Bottom of the lowest band, from local energies, in a tetragonal lattice with space group P4/mmm

A particle in the infinite continuum has H = −∇² + V, where

V = −0.1 C₁ + 0.05 C₂ − 0.1 C₃
C₁ = cos z
C₂ = cos x + cos y
C₃ = cos x cos z + cos y cos z

The coordinates are the phases bᵢ·r of the cell's reciprocal basis, so ∇² = ∂x² + ∂y² + 0.75∂z², with energies in units of ħ²b₁²/2m. Reciprocal vectors G = (h, j, l) have integer entries, and |G|² = h² + j² + 0.75l². Bound the least energy E₀, which is measured from V's mean.

Bounds are rounded outwards (lower ones down, upper ones up). Percentages come from the printed numbers.

Term by term V ≥ −(0.1×1 + 0.05×2 + 0.1×2) = −0.4, and subdividing the cell proves V ≥ v = −0.201. To improve on E₀ ≥ −0.201, write H = (∇ + ∇S)†·(∇ + ∇S) + ε, with S real and periodic. Here ε = V + ∇²S − |∇S|² is the local energy of exp(−S). The first term is nonnegative and annihilates exp(−S), so min ε ≤ E₀ ≤ max ε (Barta).

Build S from C₁, C₂ and C₃. Each symmetrized wave C below has −∇²C = tC, so its coefficient in ∇Cᵢ·∇Cⱼ is that in CᵢCⱼ times (tᵢ + tⱼ − t)/2.

wave | t | size at most
C₁ | 0.75 | 1
C₂ | 1 | 2
C₃ | 1.75 | 2
C₄ = cos x cos y | 2 | 1
C₅ = cos x cos y cos z | 2.75 | 1
C₆ = cos 2z | 3 | 1
C₇ = cos 2x + cos 2y | 4 | 2
C₈ = cos x cos 2z + cos y cos 2z | 4 | 2
C₉ = cos 2x cos z + cos 2y cos z | 4.75 | 2
C₁₀ = cos x cos y cos 2z | 5 | 1
C₁₁ = cos 2x cos 2z + cos 2y cos 2z | 7 | 2

C₁² = 1/2 + (1/2) C₆, so |∇C₁|² = 3/8 − (3/8) C₆
C₁C₂ = C₃, so ∇C₁·∇C₂ = 0
C₁C₃ = (1/2) C₂ + (1/2) C₈, so ∇C₁·∇C₃ = (3/8) C₂ − (3/8) C₈
C₂² = 1 + 2 C₄ + (1/2) C₇, so |∇C₂|² = 1 − (1/2) C₇
C₂C₃ = C₁ + 2 C₅ + (1/2) C₉, so ∇C₂·∇C₃ = C₁ − (1/2) C₉
C₃² = 1/2 + C₄ + (1/2) C₆ + (1/4) C₇ + C₁₀ + (1/4) C₁₁, so |∇C₃|² = 7/8 + (3/4) C₄ + (1/8) C₆ − (1/16) C₇ − (3/4) C₁₀ − (7/16) C₁₁

For S = s₁C₁ + s₂C₂ + s₃C₃, ε has mean −0.375 s₁² − s₂² − 0.875 s₃², and its terms include C₁ times −0.1 − 0.75 s₁ − 2 s₂s₃, C₂ times 0.05 − s₂ − 0.75 s₁s₃ and C₃ times −0.1 − 1.75 s₃.

The coefficients −2/15, 0.05 and −2/35 would make ∇²S cancel V. Tuned for a term-by-term estimate, S = −0.12 C₁ + 0.045 C₂ − 0.057 C₃ gives
ε = −0.010267875 − 0.00487 C₁ − 0.00013 C₂ − 0.00025 C₃ − 0.00243675 C₄ + 0.004993875 C₆ + 0.0012155625 C₇ + 0.00513 C₈ − 0.002565 C₉ + 0.00243675 C₁₀ + 0.0014214375 C₁₁.
The waves add up to at most 0.03617 in size, so E₀ ≥ −0.0465.

Tuned for the true minimum, S = −0.12 C₁ + 0.04 C₂ − 0.054 C₃ gives
ε = −0.0095515 − 0.00568 C₁ + 0.00514 C₂ − 0.0055 C₃ − 0.002187 C₄ + 0.0050355 C₆ + 0.00098225 C₇ + 0.00486 C₈ − 0.00216 C₉ + 0.002187 C₁₀ + 0.00127575 C₁₁.
At (π, π, π), ε ≈ −0.0210, and subdivision proves −0.0219 ≤ ε ≤ 0.042 everywhere.

Since min ε is concave in S, it can be maximized numerically, and then proved by subdivision. The listed waves join S in order of their terms' sizes in the last ε above. The shortfall is measured from the upper end of −0.01077175 ≤ E₀ ≤ −0.01077174, which Ritz's method and a Schur complement give in 844 fully symmetric functions (the ground state is positive, so it has that symmetry).

waves in S | rounded coefficients of C₁, C₂, C₃ | E₀ ≥ | relative shortfall | time
C₁, C₂ and C₃ | −0.12, 0.040, −0.054 | −0.0209 | 94% | 0.2 s
+ C₆, C₈ | −0.12, 0.044, −0.056 | −0.0165 | 53% | 0.2 s
+ C₄, C₉, C₁₁ | −0.12, 0.044, −0.056 | −0.0129 | 20% | 1.5 s
+ C₅, C₇, C₁₀ | −0.13, 0.044, −0.057 | −0.01124 | 4.3% | 0.5 s
+ 11 more from the previous row's ε | −0.13, 0.045, −0.057 | −0.010826 | 0.50% | 4.8 s
+ 22 more from the previous row's ε | −0.13, 0.045, −0.057 | −0.0107737 | 0.018% | 1.6 s

The dual of the first row minimizes the energy over densities subject only to the uncertainty relation ⟨−∇²⟩ ≥ (9/64) ⟨C₁⟩²/⟨3/8 − (3/8) C₆⟩ and those for other mixtures of C₁, C₂ and C₃. These means are uncertified:

mean of | relaxed density | ground state
C₁ | 0.22 | 0.12
C₂ | 0.000 | −0.075
C₃ | 0.17 | 0.05
−∇² | 0.017 | 0.0096

Second-order perturbation theory gives −0.1²×(1/2)/0.75 − 0.05²×1/1 − 0.1²×(1/2)/1.75 ≈ −0.01202, which is provably too low, by about 12% of |E₀|.